Searching for the best lower bound from a fixed number of operators: 6 electrons in 5 orbitals of diaminocarbene

Diaminocarbene (CH₄N₂, SMILES N[C]N, with its heavy atoms numbered from the left). Bond lengths in Å: N1–C, C–N3 1.33; N3–H6 1.02. We keep 6 electrons in 5 atom-centred combinations of RHF/cc-pVDZ orbitals, and freeze the other 18. They are 1 = sp(N3→H6), 2 = s(H6), 3 = p(N1), 4 = p(C), 5 = p(N3).

Let a_p and b_p remove an up and a down electron from orbital p, and E_pq = a_p†a_q + b_p†b_q. Then H = Σ h_pq E_pq + ½ Σ (pq|rs) (E_pq E_rs − δ_qr E_ps) is defined by these rounded integrals, with h_pq = h_qp and (pq|rs) = (qp|rs) = (rs|pq). Any others are set to zero. That can drop small repulsion integrals, apart from their mean field, which we add to h. With that and the rounding, this H is only a model of the active space. Energies are in millihartree.
h11 = −2935, h22 = −2097, h33 = −1937, h44 = −1798, h55 = −2579, h12 = −442, h34 = −129, h35 = −16, h45 = −117
(11|11) = 948, (11|22) = 527, (11|33) = 229, (11|44) = 325, (11|55) = 691, (22|22) = 773, (22|33) = 206, (22|44) = 236, (22|55) = 401, (33|33) = 682, (33|44) = 342, (33|55) = 225, (44|44) = 637, (44|55) = 342, (55|55) = 682
(12|12) = 18, (15|15) = 69, (25|25) = 7, (34|34) = 6, (45|45) = 6
(11|12) = 2, (11|34) = −4, (11|35) = 9, (11|45) = −16, (22|12) = 32, (22|35) = 4, (22|45) = −2, (33|34) = −8, (33|35) = 7, (33|45) = −5, (44|12) = −6, (44|34) = −9, (44|35) = 2, (44|45) = −9, (55|12) = −11, (55|34) = −5, (55|35) = 7, (55|45) = −8
(13|15) = 2, (14|15) = −6, (15|25) = 6

E₀ is the lowest energy of this finite-basis H for 6 electrons with total spin 0. ⟨H⟩ is linear in the moments γ_pq = ⟨E_pq⟩ and Γ(pq|rs) = ⟨E_pq E_rs⟩ − δ_qr γ_ps, the spin-free one- and two-electron reduced density matrices (RDMs). As H is real, we can take the state to be real, with γ_pq = γ_qp and Γ(pq|rs) = Γ(rs|pq) = Γ(qp|sr). Minimizing ⟨H⟩ over all values of the moments that meet a chosen set of necessary conditions is a semidefinite program, and gives a lower bound (the variational 2-RDM method, or bootstrap).

Our operators are the excitations E_pq, the triplet excitations M_pq = √6 b_p†a_q, the singlet pairs S_pq = b_q a_p + b_p a_q, the triplet pairs T_pq = √6 a_q a_p, the hole pairs S† and T†, and c_p = √2 a_p and c†. The square roots only clear fractions. Averaging a state over all directions of its spin leaves γ and Γ unchanged, so we always do so, for trial states too. Then γ and Γ determine the averages of our operators' products, through ⟨a_p†a_q⟩ = γ_pq/2, ⟨a_p†b_r†b_s a_q⟩ = [2Γ(pq|rs) + Γ(ps|rq)]/6 and ⟨a_p†a_r†a_s a_q⟩ = [Γ(pq|rs) − Γ(ps|rq)]/6, and the same with a and b exchanged.

The N-representability conditions that we impose are:
- Sum rules, two for the number of electrons and one for the total spin: Σ γ_pp = 6, Σ_r Γ(pq|rr) = 5γ_pq and Σ_r Γ(pr|rq) = −γ_pq.
- The square O†O has ⟨O†O⟩ ≥ 0 for every real combination O of the operators in a chosen basis, so that their moment matrix ⟨A†B⟩ is positive semidefinite. It has a block for each type of operator, and the constant 1 counts as type E. Complete blocks give the P (S, T), Q (S†, T†) and G (E, M) conditions.

For a cubic operator O, the three-body terms cancel in the anticommutator {O†, O} = O†O + OO†, which we take as its square. So ⟨{O†, O}⟩ ≥ 0 is one more condition on the same moments (Erdahl). Cubic operators in the basis get blocks of their own, with entries ⟨{A†, B}⟩. The blocks Ec and Ma hold the products E_pq c_r (spin 1/2) and M_pq a_r (spin 3/2), and if complete they give the T2 condition. Sc and Ta hold S_pq c_r (spin 1/2) and T_pq a_r (spin 3/2), and give T1. Not all are independent, as S_pq c_r + S_qr c_p + S_rp c_q = 0.

This H is small enough to diagonalize, so we do that first. To make a trial state, we take the main kets of the exact lowest state, and optimize and round their amplitudes. This trial state, which we don't normalize, gives an upper bound. In its kets, pq creates the singlet pair a_p†b_q† + a_q†b_p†, and pp creates a_p†b_p†.
ψ = 500|11 33 55⟩ + 477|12 33 55⟩ + 314|22 33 55⟩ + 259|11 33 45⟩ + 224|11 34 55⟩ + 224|12 33 45⟩ + 224|12 34 55⟩ + 155|22 34 55⟩ + 125|22 33 45⟩ − 102|11 35 44⟩ − 92|12 35 44⟩ + 71|11 33 44⟩ + 55|12 44 55⟩ + 54|11 44 55⟩ − 54|22 35 44⟩ + 53|12 33 44⟩ + 39|22 44 55⟩ + 27|22 33 44⟩ + 13|15 24 33⟩ − 12|11 22 33⟩ − 6|11 22 34⟩ − 5|15 23 44⟩ − 4|33 44 55⟩
Its energy is U ≈ −9333.475, and its correlation energy, counted from the determinant of its most occupied natural orbitals, is 27. The orbitals hold 1.21, 0.79, 1.73, 0.54 and 1.72 electrons, each rounded separately. By the gap we mean U minus the lower bound, and by a gain or loss a rise or fall of the lower bound. We also use E₀ to judge our progress and decide when to stop.

We start with every linear and quadratic operator in the basis. The bound is then −9334.297.

We may add 14 operators, and want the smallest gap. We first choose them greedily. At each step we look for single operators or small groups that would rule out the current minimizer, and shortlist them, mainly by cheap estimates that use ψ. We try each candidate by solving again, and keep the one that raises the bound most per operator. Those that we show or work through are picked afterwards: the winner, and a sample that favours large gains and violations. Choices are made before rounding, and ties or very near ties are broken arbitrarily. Gains, losses and computed bounds follow from the rounded gaps, so a very small gain or loss shows as zero. Moments, matrix entries, weights and other diagnostics are each rounded from unrounded values, so they can disagree in the last digits, or show as zero when small. Numbers are computed in floating point unless they are called proved. Proved bounds are rounded outwards, and the windows between them come from the printed numbers, as do percentages. By the minimizer we mean the optimal moments, taken near their analytic centre if they aren't unique.

The dual solution is a certificate: it writes ⟨H⟩ as the bound plus nonnegative terms, such as weighted squares. A term's slack is its value in ψ, so the slacks add up to the gap and show where the bound, or ψ, falls short. In a tight certificate, an operator's square can therefore have a large weight only if the operator nearly annihilates ψ. A certificate's split into squares isn't unique, so squares that we quote in different places can come from different splits. In tables, O combines the new operators, and perhaps some already in the basis, so that its square has a negative average at the minimizer.

Step 1. The gap is 0.822. We try 22 candidates, and show 6.
Terms with most slack, taking at most one from each block: the square of E51 + 0.79 E42 − 0.5 E32 + 0.49 E52 + … with weight 51 has 0.29; the square of T12† + 0.2 T45† − 0.08 T34† − 0.05 T35† with weight 120 has 0.15.
add | O | ⟨{O†, O}⟩ | in ψ | gain
E41c1, E41c2, E42c1, E51c2 | E41c2 − E42c1 − 0.1 E51c2 − 0.06 E41c1 | −0.00061 | 0.0038 | 0.002
M12a5, M51a2, M53a5, M54a5 | M54a5 + 0.5 M51a2 − 0.4 M53a5 + 0.05 M12a5 | −0.0024 | 0.0017 | 0.073
M41a2 | M41a2 | −0.0013 | 0.00083 | 0.019
S22c1, S55c1 | S22c1 + 0.02 S55c1 | −0.00073 | 0.00078 | 0.011
S34c5, S44c3, S44c5, S45c3 | S44c5 − 0.7 S44c3 + 0.4 S45c3 − 0.35 S34c5 | −0.0073 | 0.0023 | 0.100
S34c5, S44c5, S55c4 | S44c5 + 0.3 S55c4 − 0.25 S34c5 | −0.0038 | 0.0023 | 0.063
We keep S34c5, S44c3, S44c5 and S45c3. To see why S44c5 and S45c3 go together, note that S44c5|12 35 44⟩ = S45c3|12 33 45⟩. These kets have amplitudes −92 and 224 in ψ, so they cancel in S44c5 + 0.41 S45c3. Its square averages to 0.0089 in ψ, against 0.20 for S44c5 alone. The new certificate has S45c3 in the square of S44c5 − 0.78 S44c3 + 0.41 S45c3 − 0.36 S34c5, with weight 30.

Step 2. The gap is 0.722. We try 39 candidates, and show 7.
For A = S44c3, B = S33c4, C = S45c3 and D = S34c5,
⟨{A†, A}⟩ = 8 − 4γ33 − 8γ44 + 4Γ(33|44) + 4Γ(44|44) = 0.20397
⟨{A†, B}⟩ = 4γ34 − 4Γ(33|34) − 4Γ(34|44) = −0.3716, ⟨{B†, B}⟩ = 8 − 8γ33 − 4γ44 + 4Γ(33|33) + 4Γ(33|44) = 0.9551
⟨{A†, C}⟩ = −4γ45 + 2Γ(33|45) + 4Γ(44|45) = 0.3990, ⟨{B†, C}⟩ = 2γ35 − 2Γ(33|35) − 2Γ(34|45) − 2Γ(35|44) = −0.3975, ⟨{C†, C}⟩ = 4 − 2γ33 − 2γ44 − 2γ55 + Γ(33|44) + Γ(33|55) + 2Γ(44|55) + 2Γ(45|54) = 1.1601
⟨{A†, D}⟩ = 2γ45 + 2Γ(34|53) − 2Γ(44|45) = −0.4723, ⟨{B†, D}⟩ = 2γ35 − 2Γ(33|35) + 2Γ(34|45) = 0.9291, ⟨{C†, D}⟩ = −2 + γ33 + γ44 + γ55 − Γ(33|44) − Γ(34|43) + Γ(35|53) − Γ(44|55) − Γ(45|54) = −0.8517, ⟨{D†, D}⟩ = 4 − 2γ33 − 2γ44 − 2γ55 + 2Γ(33|44) + Γ(33|55) + 2Γ(34|43) + Γ(44|55) = 1.140
So O = A + 0.4B − 0.31C − 0.15D has ⟨{O†, O}⟩ = −0.0012, against 0.00094 in ψ.
Adding S33c4 gains 0.012.
Other candidates:
add | O | ⟨{O†, O}⟩ | in ψ | gain
E21c5, E25c1, E41c2, E51c2, E52c1 | E51c2 − 0.95 E52c1 − 0.06 E25c1 − 0.05 E41c2 − 0.03 E21c5 | −0.0034 | 0.0030 | 0.036
M11a2, M31a3, M42a5, M51a4, M52a5 | M11a2 + 0.47 M52a5 − 0.27 M51a4 + 0.14 M42a5 + 0.1 M31a3 | −0.0030 | 0.0010 | 0.088
M11a2, M51a4, M52a5 | M11a2 + 0.06 M52a5 − 0.02 M51a4 | −0.00080 | 0.00058 | 0.041
S11c4 | S44c5 − 0.78 S44c3 + 0.41 S45c3 − 0.363 S34c5 − 0.01 S11c4 | −0.00014 | 0.0022 | 0.004
S22c4 | S44c5 − 0.77 S44c3 + 0.41 S45c3 − 0.36 S34c5 − 0.02 S22c4 | −0.00055 | 0.0023 | 0.016
S55c3 | S44c5 − 0.72 S44c3 + 0.57 S45c3 − 0.26 S34c5 − 0.057 S55c3 | −0.00011 | 0.0022 | 0.002
We keep M11a2, M31a3, M42a5, M51a4 and M52a5.

Steps 3 to 5, showing only what we keep:
step | gap | add | O | ⟨{O†, O}⟩ | in ψ | gain
3 | 0.634 | M41a5, M51a3, M51a5 | M51a5 + 0.75 M51a4 − 0.6 M52a5 + 0.4 M41a5 − 0.17 M51a3 − 0.16 M31a3 | −0.0040 | 0.0024 | 0.109
4 | 0.525 | M31a5 | M11a2 + 0.6 M31a3 − 0.6 M31a5 + 0.56 M51a5 − 0.55 M51a3 | −0.0016 | 0.0027 | 0.048
5 | 0.477 | M32a3 | M11a2 + 0.57 M52a5 − 0.26 M51a4 + 0.18 M42a5 + 0.16 M51a3 − 0.09 M32a3 | −0.00057 | 0.00082 | 0.034

With 14 operators added, the bound is −9333.918 and the gap is 0.443.

Later choices can make earlier ones redundant, so we next try swaps. We take out each of the added operators in turn, try up to 20 likely others in its place, and list the best of them. For up to seven rounds we make the best swap, unless it gains very little. After the first round, a table may show only the best swap and a random sample of the others.

Swap 1. The gap is 0.443.
Slack in each block or other part of the certificate, leaving out any that rounds to zero: E 0.153, M 0.019, S 0.048, S† 0.043, T† 0.091, Ma 0.042, Sc 0.047.
take out | gap without it | put in | gap then
M11a2 | 0.660 | M42a4 | 0.443
M31a3 | 0.450 | M21a2 | 0.436
M31a5 | 0.491 | M21a2 | 0.457
M32a3 | 0.477 | M42a4 | 0.443
M41a5 | 0.577 | M52a4 | 0.537
M42a5 | 0.500 | M52a4 | 0.462
M51a3 | 0.570 | S33c4 | 0.546
M51a4 | 0.638 | S22c4 | 0.618
M51a5 | 0.594 | M52a4 | 0.549
M52a5 | 0.680 | M42a4 | 0.443
S34c5 | 0.626 | S35c4 | 0.443
S44c3 | 0.593 | S55c4 | 0.527
S44c5 | 0.624 | S33c4 | 0.543
S45c3 | 0.626 | S35c4 | 0.443
We swap M31a3 for M21a2.

Swap 2. The gap is 0.436.
Terms with most slack: the square of E11 − 0.49 E12 + 0.31 E55 − 1.58 + … with weight 463 has 0.08; the square of T12† − 0.23 T34† + 0.09 T35† − 0.06 T45† with weight 122 has 0.08.
take out | gap without it | put in | gap then
M11a2 | 0.644 | M42a4 | 0.436
M21a2 | 0.450 | S22c5 | 0.438
M31a5 | 0.508 | M31a3 | 0.457
M32a3 | 0.476 | M42a4 | 0.436
M41a5 | 0.585 | M52a4 | 0.545
M42a5 | 0.490 | M52a4 | 0.462
M51a3 | 0.628 | M31a3 | 0.559
M51a4 | 0.628 | S33c4 | 0.602
M51a5 | 0.573 | M52a4 | 0.536
M52a5 | 0.656 | M42a4 | 0.436
S34c5 | 0.617 | S35c4 | 0.436
S44c3 | 0.568 | S55c4 | 0.500
S44c5 | 0.619 | S33c4 | 0.537
S45c3 | 0.619 | S35c4 | 0.436
These swaps would gain very little, if anything, so we stop.

A greedy search favours the blocks that it has already opened. So for each block that lacks more than 5 operators at the start, we also try filling it first, and using the others only once it stops gaining. In both stages we undo any last steps that gain little per operator. These are the operators picked, with the gap after each:
Block Ec first: E31c2, E41c1, E41c2, E42c1 and E51c2 → 0.807; E52c1 → 0.781; E32c1 → 0.752; E11c5 and E15c1 → 0.694; E51c1 → 0.652; E15c2 → 0.628; E52c2 → 0.618.
Block Ma first: M11a4, M22a5, M51a2, M53a5 and M54a5 → 0.708; M41a2 → 0.663; M31a2 → 0.606; M12a4 and M21a5 → 0.470; M53a4 → 0.360; M11a5 and M12a5 → 0.303; M21a4 → 0.289; M22a3 → 0.275.
Block Sc first: S34c5, S44c3, S44c5 and S45c3 → 0.722; S15c2, S22c4, S22c5 and S24c1 → 0.656; S12c4 → 0.593; S11c5, S12c5, S33c5, S55c3 and S55c4 → 0.401.
Block Ta first: we find no operator or small group in it that is worth adding.
We also try a beam search, with a tighter shortlist. It extends each basis by only its most promising candidates, and keeps the best four such bases of each size, counting those with equal gaps as one. It picks these, with the gap after each: M11a4, M22a5, M51a2, M53a5 and M54a5 → 0.708; M12a4 → 0.673; M21a5 → 0.566; M53a4 → 0.463; M41a2 → 0.396; M31a2 → 0.360; M11a5 and M12a5 → 0.303; M11a3 and M12a3 → 0.274.

We can also work downwards, by completing blocks and then repeatedly dropping the new operators that the certificate needs least, until few enough are left:
blocks completed | new operators | gap with them all | left after pruning | gap
Ec | 125 | 0.015 | E11c5, E15c1, E21c4, E22c5, E25c2, E33c5, E34c3, E35c3, E44c4, E44c5, E45c4, E51c1, E54c4, E55c4 | 0.664
Ma | 50 | 0.091 | M21a2, M21a5, M31a2, M32a4, M32a5, M41a2, M42a3, M42a5, M51a2, M51a5, M52a3, M52a4, M53a5, M54a5 | 0.628
Sc | 50 | 0.177 | S11c5, S14c2, S15c2, S22c1, S22c4, S22c5, S24c1, S25c1, S33c4, S33c5, S44c3, S44c5, S55c3, S55c4 | 0.551

The best choice that we kept is M11a3, M11a4, M11a5, M12a3, M12a4, M12a5, M21a5, M22a5, M31a2, M41a2, M51a2, M53a4, M53a5 and M54a5, with a gap of 0.274 against the greedy 0.443. It has 0 operators in common with the greedy choice.

Completing every cubic block would leave a gap of 0.014.

The sum-of-squares certificate for the conditions that we chose, rounded to rational numbers and verified in exact arithmetic, proves E₀ ≥ −9333.750. These are some of its main squares:
weight | operator | slack
190 | E11 − 0.87 E12 − 0.67 E22 − 1.13 + … | 0.067
97 | M51a2 + 0.66 M54a5 − 0.38 M22a5 − 0.24 M53a4 + … | 0.016
75 | M53a4 + 0.57 M41a2 − 0.4 M53a5 + 0.37 M54a5 + … | 0.029
28 | M41a2 − 0.46 M31a2 + 0.38 M54a5 + 0.27 M11a5 + … | 0.007
21 | M54a5 − 0.42 M53a5 − 0.34 M12a5 + 0.31 M11a5 + … | 0.031
14 | M11a5 + 0.95 M22a5 + 0.36 M12a5 + 0.27 M21a5 + … | 0.004
Note that M53a4|12 33 44⟩ = M53a5|12 33 45⟩. These kets have amplitudes 53 and 224 in ψ, so they cancel in M53a4 − 0.24 M53a5. Its square averages to 0.0011 in ψ, against 0.044 for M53a4 alone.
Note that M54a5|12 35 44⟩ = −M53a5|12 33 45⟩. These kets have amplitudes −92 and 224 in ψ, so they cancel in M54a5 − 0.41 M53a5. Its square averages to 0.0018 in ψ, against 0.11 for M54a5 alone.
Note that M22a5|12 33 55⟩ = −M11a5|12 33 55⟩. So this ket of ψ is annihilated by M22a5 + M11a5. Its square averages to 0.001 in ψ, against 1.7 for M22a5 alone.

With the trial state, we have proved −9333.750 ≤ E₀ ≤ −9333.475, a window of 0.275, or 1.0% of ψ's correlation energy. Our earlier diagonalization gave E₀ ≈ −9333.485, so the lower bound is off by 0.265 and the upper by 0.010.